Bose–Hubbard model on the zincblende lattice at filling 1

Each site of the infinite zincblende lattice (the diamond net, with A and B sites alternating) holds any number of bosons, n = b†b. An A site (1/2 of all) has 4 neighbours, and a B site has 4 neighbours.
H = −Σ_⟨ij⟩ K_ij + Σ u_i, with K_ij = b_i†b_j + h.c. and u = 4n(n − 1), to which B sites add 3n.
Bound e, the lowest energy per site at mean density ⟨n⟩ = 1.

Bounds and percentage ranges are rounded outwards (lower ends down, upper ends up). Gaps and other percentages come from the printed numbers.

Anderson's bound writes H as a sum of overlapping cluster Hamiltonians h, each at least its lowest level. A chemical potential handles the density: replacing u by v = u − n shifts e by −1. Each h conserves N = Σ n, so small N can be diagonalized (levels at or near the minimum are rounded down, to certified floors). For the tail of large N, h is bounded by a sum of one-site floors, since ±K_ij ≤ n_i + n_j.
A bond, from A to B, has h = −K₁₂ + ¼v₁ + ¼v₂. On |0, 2⟩, |1, 1⟩, |2, 0⟩ it is [3, −√2, 0; −√2, 1/4, −√2; 0, −√2, 3/2]. For N = 0…2 the lowest levels are 0, −0.943, −1.0348. For whole n the floor is n² − 2.25n ≥ n − 2.5 on A and n² − 1.5n ≥ n − 1.5 on B, so h ≥ N − 4, which is at least −1 from N = 3 on. So e ≥ 1 + 2 × (−1.0348) ≥ −1.070.

For the star of bonds around an A site, let h be 0.63u − 1.97n at the centre, plus the mean of 0.48u − 1.13n − 2.2K over its 4 neighbours. For N = 0…9 the lowest levels are 0, −2.449, −3.152, −3.579, −3.7879, −3.781, −3.53, −3.034, −2.308, −1.355. For whole n the floor is 2.52n² − 6.69n ≥ 1.2n − 5.7 on the centre and 0.48n² − 0.9525n ≥ 1.2n − 2.385 on each of 4 tips, so h ≥ 1.2N − 15.24, which is at least −3.24 from N = 10 on.
For the star of bonds around a B site, let h be 0.52u − 1.79n at the centre, plus the mean of 0.37u − 0.95n − 1.8K over its 4 neighbours. For N = 0…11 the lowest levels are 0, −1.134, −1.841, −2.366, −2.735, −2.936, −2.9402, −2.762, −2.411, −1.887, −1.182, −0.297. For whole n the floor is 2.08n² − 4.11n ≥ 1.2n − 3.23 on the centre and 0.37n² − 1.0575n ≥ 1.2n − 3.4425 on each of 4 tips, so h ≥ 1.2N − 17, which is at least −2.6 from N = 12 on.
The stars add up to H with u replaced by u − 2.92n, so e ≥ 2.92 + 1/2 × (−3.7879) + 1/2 × (−2.9402) ≥ −0.445.

Trial states bound e from above. The best Gutzwiller product of one-site states that was found has probabilities P(0), P(1), … ≈ 0.122, 0.621, 0.238, 0.018, 0.001, <0.001, … with |⟨b⟩| = 0.94 on A, and 0.292, 0.577, 0.124, 0.007, <0.001, … with |⟨b⟩| = 0.84 on B. From its unrounded amplitudes, on-site energy 3.033 and hopping −3.16 give e ≤ −0.127. Products of clusters of 2 sites, holding 1/4 of the bonds, give −0.149. Those of 4 sites, holding 3/8 of the bonds, give −0.162.

In the table, a cluster's bonds first have equal weights within a class, each with its share of its ends. Then each u, n and bond gets its own weight. The chemical potential is optimized for every entry. Sectors up to the listed N are certified one by one, on symmetric states, which hold the lowest level by Perron–Frobenius. A double star is a bond and every bond that touches it. Gaps from the reweighted bounds to −0.162 are relative to T = 3.17, the size of the hopping energy in the cluster product.
clusters | sites | N ≤ | states in the largest sector | e ≥ (equal) | e ≥ (reweighted) | gap | seconds
bonds | 2 | 24 | 25 | −1.070 | −1.070 | 29% | 0.1
stars | 5, 5 | 11 | 121 | −0.459 | −0.441 | 8.8% | 0.5
hexagons | 6 | 11 | 784 | −0.503 | −0.503 | 11% | 0.3
double stars | 8 | 17 | 23028 | −0.405 | −0.374 | 6.7% | 10

Once averaged over the lattice's symmetries, a state has the same ⟨n⟩, ⟨u⟩ and ⟨K⟩ throughout each class, and reweighting exploits that. The optimum of the equally weighted double stars has these uncertified averages:
part | averages | its best share of the class's u or K
α: 1 B site of degree 4 | ⟨n⟩ = 0.85, ⟨u⟩ = 3.62 | 0.70
β: 1 A site of degree 4 | ⟨n⟩ = 1.15, ⟨u⟩ = 2.26 | 0.71
γ: 3 B sites of degree 1 | ⟨n⟩ = 0.86, ⟨u⟩ = 3.51 | 0.30
δ: 3 A sites of degree 1 | ⟨n⟩ = 1.14, ⟨u⟩ = 1.98 | 0.29
1 bond α–β | ⟨K⟩ = 1.51 | 0.29
3 bonds β–γ | ⟨K⟩ = 1.67 | 0.36
3 bonds α–δ | ⟨K⟩ = 1.64 | 0.35
After reweighting, ⟨u⟩ = 3.59 on B sites, ⟨u⟩ = 2.18 on A sites and ⟨K⟩ = 1.63 on bonds. Leaving the weights of n, of u or of the bonds unoptimized gives −0.381, −0.394 or −0.397. With all weights free, also making equivalent sites agree on every P(n) up to n = 4 adds nothing visible. At the reweighted optimum (−0.374) the 8-site cluster has N = 8. Thus −0.374 ≤ e ≤ −0.162, and the Gutzwiller bound is too high by 1.1% to 7.8% of T.

With the hopping scaled by s, using reweighted stars:
s | e ≥ | Gutzwiller e ≤ | its largest |⟨b⟩|
1/4 | 1.405 | 1.500 | 0
1/2 | 1.016 | 1.243 | 0.74
3/4 | 0.351 | 0.623 | 0.88
5/4 | −1.293 | −0.945 | 0.97
3/2 | −2.181 | −1.804 | 0.99
2 | −4.022 | −3.599 | 1.00
As e is concave in s, the true hopping energy at s = 1 is at least (−4.022 + 0.162)/1 = −3.86 and at most (−0.162 − 1.016)/0.5 = −2.356.